Charge transfer with three strictly correlated electrons on 6 sites of a face-centred cubic lattice

A finite lattice model has three electrons, at most one per site. With coordinates in units of 1/√2, the sites are A (2,1,0), B (0,0,1), C (1,1,1), D (0,2,1), E (2,2,1), F (0,1,2). The Coulomb pair energy 120/r is rounded to w = 120, 85, 69, 60 at squared distances r² = 1, 2, 3, 4. For 0 ≤ x ≤ 0.85 the mean occupations are ρ = A 0.85 − x, B 0.1 + x, C 0.4, D 1 − x, E 0.6, F 0.05 + x. A plan is a mixture of configurations (lists of occupied sites) with these means, and V(x) is the least mean repulsion of any plan.

The pair energies are
   B   C   D   E   F
A 69 120  69 120  60
B    120  85  60 120
C        120 120 120
D             85 120
E                 69

Lower bounds. For a potential u on the sites, let c be the least of repulsion minus summed u over the 20 configurations. Averaging over a plan gives V(x) ≥ c + Σ u_i ρ_i(x), a line of slope u_B + u_F − u_A − u_D. Each u below is optimal at the stated x, and a configuration that attains c is in brackets.
1. At x = 0, u = (44, 0, 95, 60, 60, 35) has c = 309 − 199 = 110 (ACD) and Σuρ = 173.15 − 69x, so V ≥ 283.15 − 69x.
2. At x = 0.85, u = (0, 60, 120, 60, 9, 95) has c = 300 − 215 = 85 (ACF) and Σuρ = 124.15 + 95x, so V ≥ 209.15 + 95x.
3. Lines 1 and 2 cross at x ≈ 0.45, where u = (0, 44, 104, 53, 9, 72) has c = 300 − 176 = 124 (ACF) and Σuρ = 108 + 63x, so V ≥ 232 + 63x.
4. Lines 1 and 3 cross at x ≈ 0.39, where u = (28, 0, 88, 37, 37, 28) has c = 309 − 153 = 156 (ACD) and Σuρ = 119.6 − 37x, so V ≥ 275.6 − 37x.
5. Lines 2 and 3 cross at x ≈ 0.71, where u = (0, 51, 111, 60, 9, 86) has c = 300 − 197 = 103 (ACF) and Σuρ = 119.2 + 77x, so V ≥ 222.2 + 77x.
6. Lines 1 and 4 cross at x ≈ 0.24, where u = (35, 0, 95, 51, 51, 35) has c = 309 − 181 = 128 (ACD) and Σuρ = 151.1 − 51x, so V ≥ 279.1 − 51x.
7. Lines 3 and 4 cross at x ≈ 0.44, where u = (0, 0, 60, 9, 9, 28) has c = 300 − 88 = 212 (ACF) and Σuρ = 39.8 + 19x, so V ≥ 251.8 + 19x.

Upper bounds. At both ends, and wherever the highest line changes, a plan attains it:
x = 0: 0.45 ADE + 0.35 ACD + 0.1 BDE + 0.05 ADF + 0.05 CDE costs 0.45·274 + 0.35·309 + 0.1·230 + 0.05·249 + 0.05·325 = 283.15.
Lines 1 and 6, x = 4.05/18 = 0.225: 0.35 ACD + 0.325 BDE + 0.225 AEF + 0.05 ADF + 0.05 CDE costs 0.35·309 + 0.325·230 + 0.225·249 + 0.05·249 + 0.05·325 = 267.625.
Lines 6 and 4, x = 3.5/14 = 0.25: 0.35 ACD + 0.35 BDE + 0.2 AEF + 0.05 ADF + 0.05 CEF costs 0.35·309 + 0.35·230 + 0.2·249 + 0.05·249 + 0.05·309 = 266.35.
Lines 4 and 7, x = 23.8/56 = 0.425: 0.525 BDE + 0.35 ACF + 0.05 ADF + 0.05 CEF + 0.025 AEF costs 0.525·230 + 0.35·300 + 0.05·249 + 0.05·309 + 0.025·249 = 259.875.
Lines 7 and 3, x = 19.8/44 = 0.45: 0.5 BDE + 0.35 ACF + 0.05 ADF + 0.05 BEF + 0.05 CEF costs 0.5·230 + 0.35·300 + 0.05·249 + 0.05·249 + 0.05·309 = 260.35.
Lines 3 and 5, x = 9.8/14 = 0.7: 0.55 BEF + 0.25 BCD + 0.1 ACF + 0.05 ADF + 0.05 CEF costs 0.55·249 + 0.25·325 + 0.1·300 + 0.05·249 + 0.05·309 = 276.1.
Lines 5 and 2, x = 13.05/18 = 0.725: 0.6 BEF + 0.225 BCD + 0.125 ACF + 0.05 CDF costs 0.6·249 + 0.225·325 + 0.125·300 + 0.05·360 = 278.025.
x = 0.85: 0.6 BEF + 0.25 BCF + 0.1 BCD + 0.05 CDF costs 0.6·249 + 0.25·360 + 0.1·325 + 0.05·360 = 289.9.
Mixing neighbouring plans attains it in between, so V is exact throughout. Its greatest sag below its end-to-end chord is 26.65, and relative to that the largest gap was 32% with 2 lines, 18% with 3 and 2.3% with 4 to 6.

At a kink two potentials are optimal, so their difference stops a combination of counts n from fluctuating:
x | slope | in every optimal plan
0.225 | −69 → −51 | n(BCF) = 1
0.25 | −51 → −37 | n(B) − n(DE) = −1
0.425 | −37 → 19 | n(BF) = 1
0.45 | 19 → 63 | n(AE) = 1
0.7 | 63 → 77 | n(F) − n(AE) = 0
0.725 | 77 → 95 | n(BCF) = 2
For any bias b between −37 and 19, V(x) − bx is least at x = 0.425.